Density-matrix bounds for H₃GeOH as the orbital space grows

The model geometry is Cs, with these bond lengths in Å: Ge–O 1.78; O–H1 0.96; Ge–H2 1.53; Ge–H3, Ge–H4 1.54. Angles: H2–Ge–O 104°, H3–Ge–O 111°, H1–O–Ge 115°. Dihedrals: H3–Ge–O–H1 61°, H2–Ge–O–H1 180°. H(M) is the Coulomb Hamiltonian of 10 electrons in the 5 highest filled orbitals of restricted Hartree–Fock/cc-pVDZ and the first M − 5 of their MP2 natural virtual orbitals, with 17 inner orbitals (13 a′, 4 a″) kept full. This finite model is defined by its integrals in double precision, and its lower bounds say nothing about the continuum.

Orbitals (Cs labels; main atomic weights; outer means beyond the valence shells):
1 (a′): σ(O–H1); O 2p 50%, H3/H4 1s 13%, H1 1s 12%
2 (a″): σ(Ge–H3, Ge–H4); O 2p 58%, Ge 4p 24%
3 (a′): σ(Ge–O, Ge–H2); O 2p 62%, Ge 4p 19%
4 (a′): σ(Ge–H2); H2 1s 30%, Ge 4p 29%, H3/H4 1s 22%
5 (a″): σ(Ge–H3, Ge–H4); H3/H4 1s 43%, O 2p 39%
6 (a′), 7 (a″): partly outer O p
8 (a′): σ*(Ge–O, O–H1); H1 1s 29%, O 2p 22%, Ge 4p 17%, non-valence 20%
9 (a′): σ*(Ge–H); H3/H4 1s 26%, Ge 4p 25%, Ge 4s 23%
10 (a′): σ*(Ge–H2); Ge 4p 41%, H2 1s 20%, non-valence 20%
11 (a″): partly outer

E(M) is its lowest singlet eigenvalue, in millihartree (mEh) from the Hartree–Fock determinant Φ, at −2152.5339 hartree. How tight are the lower bounds at M = 6, 7, 8, 9, 10 and 11, and does a bound for one space hold in the next?

Energy bounds are rounded outwards (lower ones down, upper ones up), and the tabulated MP2, CCSD and CCSD(T) energies towards E. The gaps and percentages that follow come from the printed numbers, and are rounded up where marked ≤.

⟨H⟩ is linear in the one- and two-electron density matrices (the moments), so its minimum under conditions that every state obeys is a lower bound, here certified in interval arithmetic. The minimizing moments are called the optimum. With annihilators a, occupations n = a†a and their total N, ⟨B†B⟩ ≥ 0 for any linear combination B of monomials aa (D), a†a† (Q) or a†a (G). For aaa (T1) or a†aa (T2), the three-electron terms cancel in ⟨B†B + BB†⟩ ≥ 0. The moments are spin-invariant, and obey the sum rules ⟨X(N − 10)⟩ = ⟨XS_z⟩ = 0 for X = 1 or a†a.

The MP2 occupations of orbitals 6 to 11 are 0.020, 0.018, 0.015, 0.0096, 0.0077, 0.0068. Full CI gives the trial states Ψ, which are numerically exact.
M | determinants | totally symmetric singlet functions | distinct moments | E ≤
6 | C(6,5)² = 36 | 13 | 204 | −11.4310
7 | C(7,5)² = 441 | 104 | 353 | −38.6787
8 | C(8,5)² = 3,136 | 606 | 583 | −66.1396
9 | C(9,5)² = 15,876 | 2,688 | 918 | −74.6158
10 | C(10,5)² = 63,504 | 9,800 | 1,391 | −85.73
11 | C(11,5)² = 213,444 | 30,632 | 1,969 | −98.40

Lower bounds, each with its gap over the correlation energy −E(M) and its seconds (– was not run):
M | DQ | DQG | DQG+T1 | DQG+T1+T2
6 | −11.4311 (≤ 0.00088%, 0.04) | −11.4311 (≤ 0.00088%, 0.07) | −11.4311 (≤ 0.00088%, 0.1) | −11.4311 (≤ 0.00088%, 0.6)
7 | −128.6 (232%, 0.06) | −39.288 (1.6%, 0.2) | −39.137 (1.2%, 0.4) | −38.7323 (0.14%, 2.5)
8 | −406 (514%, 0.2) | −68.21 (3.1%, 0.3) | −67.403 (1.9%, 0.8) | −66.2651 (0.19%, 6.5)
9 | −453 (507%, 0.7) | −82.00 (9.9%, 0.8) | −77.32 (3.6%, 2.5) | −74.8056 (0.25%, 18)
10 | −1031 (1103%, 1.4) | −99.31 (16%, 1.7) | −89.80 (4.7%, 5.7) | –
11 | −1227 (1147%, 2.5) | −114.34 (16%, 4.3) | −103.63 (5.3%, 8.3) | –
At M = 6 there are only two holes, for which Q is exact.

At M = 7 (moments are uncertified), the DQG optimum violates T1, for example on orbitals 2 [σ(Ge–H3, Ge–H4)], 3 [σ(Ge–O, Ge–H2)], 5 [σ(Ge–H3, Ge–H4)] and 6, 7 [partly outer O p]. Take B₁ = a₇↑a₆↑a₃↓, B₂ = a₇↓a₇↑a₅↑ and B₃ = a₇↓a₇↑a₂↑ (braces are anticommutators).
rounded mean of | Ψ | DQG
{B₁†, B₁} = n₃↓n₆↑n₇↑ + (1−n₃↓)(1−n₆↑)(1−n₇↑) = 1 − n₃↓ − n₆↑ − n₇↑ + n₃↓n₆↑ + n₃↓n₇↑ + n₆↑n₇↑ | 0.00294 | 0.00345
{B₂†, B₂} = n₅↑n₇↑n₇↓ + (1−n₅↑)(1−n₇↑)(1−n₇↓) | 0.00261 | 0.00265
{B₃†, B₃} = n₂↑n₇↑n₇↓ + (1−n₂↑)(1−n₇↑)(1−n₇↓) | 0.00205 | 0.00219
{B₁†, B₂} = −[n₇↑ + (1−n₇↑)]a†₃↓a†₆↑a₇↓a₅↑ = −a†₃↓a†₆↑a₇↓a₅↑ | 0.00047 | 0.00073
{B₁†, B₃} = −[n₇↑ + (1−n₇↑)]a†₃↓a†₆↑a₇↓a₂↑ = −a†₃↓a†₆↑a₇↓a₂↑ | 0.00046 | 0.00081
{B₂†, B₃} = [n₇↑n₇↓ − (1−n₇↑)(1−n₇↓)]a†₅↑a₂↑ = −(1 − n₇↑ − n₇↓)a†₅↑a₂↑ | −0.00205 | −0.00223
For B = B₁ − 2B₂ − 2B₃, the last column gives ⟨B†B + BB†⟩ = 0.00345 + 4×0.00265 + 4×0.00219 − 4×0.00073 − 4×0.00081 − 8×0.00223 = −0.00119, against 0.00146 in Ψ. Alone, this 3×3 block gives E ≥ −39.284, closing 0.7% of the gap.

At M = 7, the DQG optimum violates T2, for example on orbitals 2 [σ(Ge–H3, Ge–H4)], 3 [σ(Ge–O, Ge–H2)], 5 [σ(Ge–H3, Ge–H4)] and 6, 7 [partly outer O p]. Take B₁ = a†₇↓a₇↑a₆↑, B₂ = a†₃↓a₇↑a₅↑ and B₃ = a†₃↓a₇↑a₂↑.
rounded mean of | Ψ | DQG
{B₁†, B₁} = n₆↑n₇↑(1−n₇↓) + (1−n₆↑)(1−n₇↑)n₇↓ = n₇↓ + n₆↑n₇↑ − n₆↑n₇↓ − n₇↑n₇↓ | 0.00329 | 0.00343
{B₂†, B₂} = (1−n₃↓)n₅↑n₇↑ + n₃↓(1−n₅↑)(1−n₇↑) | 0.00123 | 0.00110
{B₃†, B₃} = n₂↑(1−n₃↓)n₇↑ + (1−n₂↑)n₃↓(1−n₇↑) | 0.00104 | 0.00096
{B₁†, B₂} = [n₇↑ + (1−n₇↑)]a†₃↓a†₆↑a₇↓a₅↑ = a†₃↓a†₆↑a₇↓a₅↑ | −0.00047 | −0.00073
{B₁†, B₃} = [n₇↑ + (1−n₇↑)]a†₃↓a†₆↑a₇↓a₂↑ = a†₃↓a†₆↑a₇↓a₂↑ | −0.00046 | −0.00081
{B₂†, B₃} = [(1−n₃↓)n₇↑ − n₃↓(1−n₇↑)]a†₅↑a₂↑ = −(n₃↓ − n₇↑)a†₅↑a₂↑ | −0.00096 | −0.00104
For B = B₁ + 2B₂ + 2B₃, the last column gives ⟨B†B + BB†⟩ = 0.00343 + 4×0.00110 + 4×0.00096 − 4×0.00073 − 4×0.00081 − 8×0.00104 = −0.00281, against 0.00097 in Ψ. Alone, this 3×3 block gives E ≥ −39.272, closing 2.6% of the gap.

At M = 8, the DQG optimum violates T1, for example on orbitals 1 [σ(O–H1)], 3 [σ(Ge–O, Ge–H2)], 4 [σ(Ge–H2)], 6 [partly outer O p] and 8 [σ*(Ge–O, O–H1)]. Take B₁ = a₆↓a₆↑a₄↑, B₂ = a₈↑a₆↑a₁↓ and B₃ = a₆↓a₆↑a₃↑.
rounded mean of | Ψ | DQG
{B₁†, B₁} = n₄↑n₆↑n₆↓ + (1−n₄↑)(1−n₆↑)(1−n₆↓) = 1 − n₄↑ − n₆↑ − n₆↓ + n₄↑n₆↑ + n₄↑n₆↓ + n₆↑n₆↓ | 0.00428 | 0.00465
{B₂†, B₂} = n₁↓n₆↑n₈↑ + (1−n₁↓)(1−n₆↑)(1−n₈↑) | 0.00377 | 0.00409
{B₃†, B₃} = n₃↑n₆↑n₆↓ + (1−n₃↑)(1−n₆↑)(1−n₆↓) | 0.00138 | 0.00132
{B₁†, B₂} = [n₆↑ + (1−n₆↑)]a†₄↑a†₆↓a₈↑a₁↓ = a†₄↑a†₆↓a₈↑a₁↓ | 0.00022 | 0.00063
{B₁†, B₃} = [n₆↑n₆↓ − (1−n₆↑)(1−n₆↓)]a†₄↑a₃↑ = −(1 − n₆↑ − n₆↓)a†₄↑a₃↑ | −0.00159 | −0.00204
{B₂†, B₃} = [n₆↑ + (1−n₆↑)]a†₁↓a†₈↑a₆↓a₃↑ = a†₁↓a†₈↑a₆↓a₃↑ | 0.00055 | 0.00153
For B = B₁ − B₂ + 2B₃, the last column gives ⟨B†B + BB†⟩ = 0.00465 + 0.00409 + 4×0.00132 − 2×0.00063 − 4×0.00204 − 4×0.00153 = −0.00152, against 0.00457 in Ψ. Alone, this 3×3 block gains next to nothing.

At M = 8, the DQG optimum violates T2, for example on orbitals 1 [σ(O–H1)], 3 [σ(Ge–O, Ge–H2)], 4 [σ(Ge–H2)], 6 [partly outer O p] and 8 [σ*(Ge–O, O–H1)]. Take B₁ = a†₆↓a₈↑a₄↑, B₂ = a†₁↓a₃↑a₁↑ and B₃ = a†₆↓a₈↑a₁↑, with {B₁†, B₂} = 0.
rounded mean of | Ψ | DQG
{B₁†, B₁} = n₄↑(1−n₆↓)n₈↑ + (1−n₄↑)n₆↓(1−n₈↑) = n₆↓ − n₄↑n₆↓ + n₄↑n₈↑ − n₆↓n₈↑ | 0.00629 | 0.00577
{B₂†, B₂} = n₁↑(1−n₁↓)n₃↑ + (1−n₁↑)n₁↓(1−n₃↑) | 0.00405 | 0.00435
{B₃†, B₃} = n₁↑(1−n₆↓)n₈↑ + (1−n₁↑)n₆↓(1−n₈↑) | 0.00101 | 0.00046
{B₁†, B₃} = [(1−n₆↓)n₈↑ − n₆↓(1−n₈↑)]a†₄↑a₁↑ = −(n₆↓ − n₈↑)a†₄↑a₁↑ | −0.00130 | −0.00123
{B₂†, B₃} = [n₁↑ + (1−n₁↑)]a†₃↑a†₆↓a₈↑a₁↓ = a†₃↑a†₆↓a₈↑a₁↓ | 0.00055 | 0.00153
For B = B₁ − B₂ + 3B₃, the last column gives ⟨B†B + BB†⟩ = 0.00577 + 0.00435 + 9×0.00046 − 6×0.00123 − 6×0.00153 = −0.00230, against 0.00833 in Ψ. Alone, this 3×3 block gains next to nothing.

The best bounds enclose the fall in E at each step. The last two columns name the first trial state that lies below the smaller space's lower bound.
step | at least | at most | undercuts DQG | undercuts DQ
6 → 7 | −11.4311 − (−38.6787) = 27.2476 | −11.4310 − (−38.7323) = 27.3013 | M = 7 | M = 7
7 → 8 | −38.7323 − (−66.1396) = 27.4073 | −38.6787 − (−66.2651) = 27.5864 | M = 8 | none here
8 → 9 | −66.2651 − (−74.6158) = 8.3507 | −66.1396 − (−74.8056) = 8.666 | M = 9 | none here
9 → 10 | −74.8056 − (−85.73) = 10.9244 | −74.6158 − (−89.80) = 15.1842 | M = 10 | none here
10 → 11 | −89.80 − (−98.40) = 8.6 | −85.73 − (−103.63) = 17.9 | none here | none here
So a bound does not carry over: the best one for M = 6, 7, 8, 9 or 10 is provably false in the next space.

Floating-point approximations, and the side of E(M) on which the bounds put them:
M | MP2 | CCSD | CCSD(T)
6 | −8.2 above | −11.4311 undecided | −11.4311 undecided
7 | −33.3 above | −38.42 above | −38.605 above
8 | −63.2 above | −65.68 above | −65.92 above
9 | −69.6 above | −74.04 above | −74.37 above
10 | −77.2 above | −85.00 above | −85.45 above
11 | −86.2 above | −97.44 above | −98.06 above
With all 39 virtual orbitals, MP2 gives −178.9.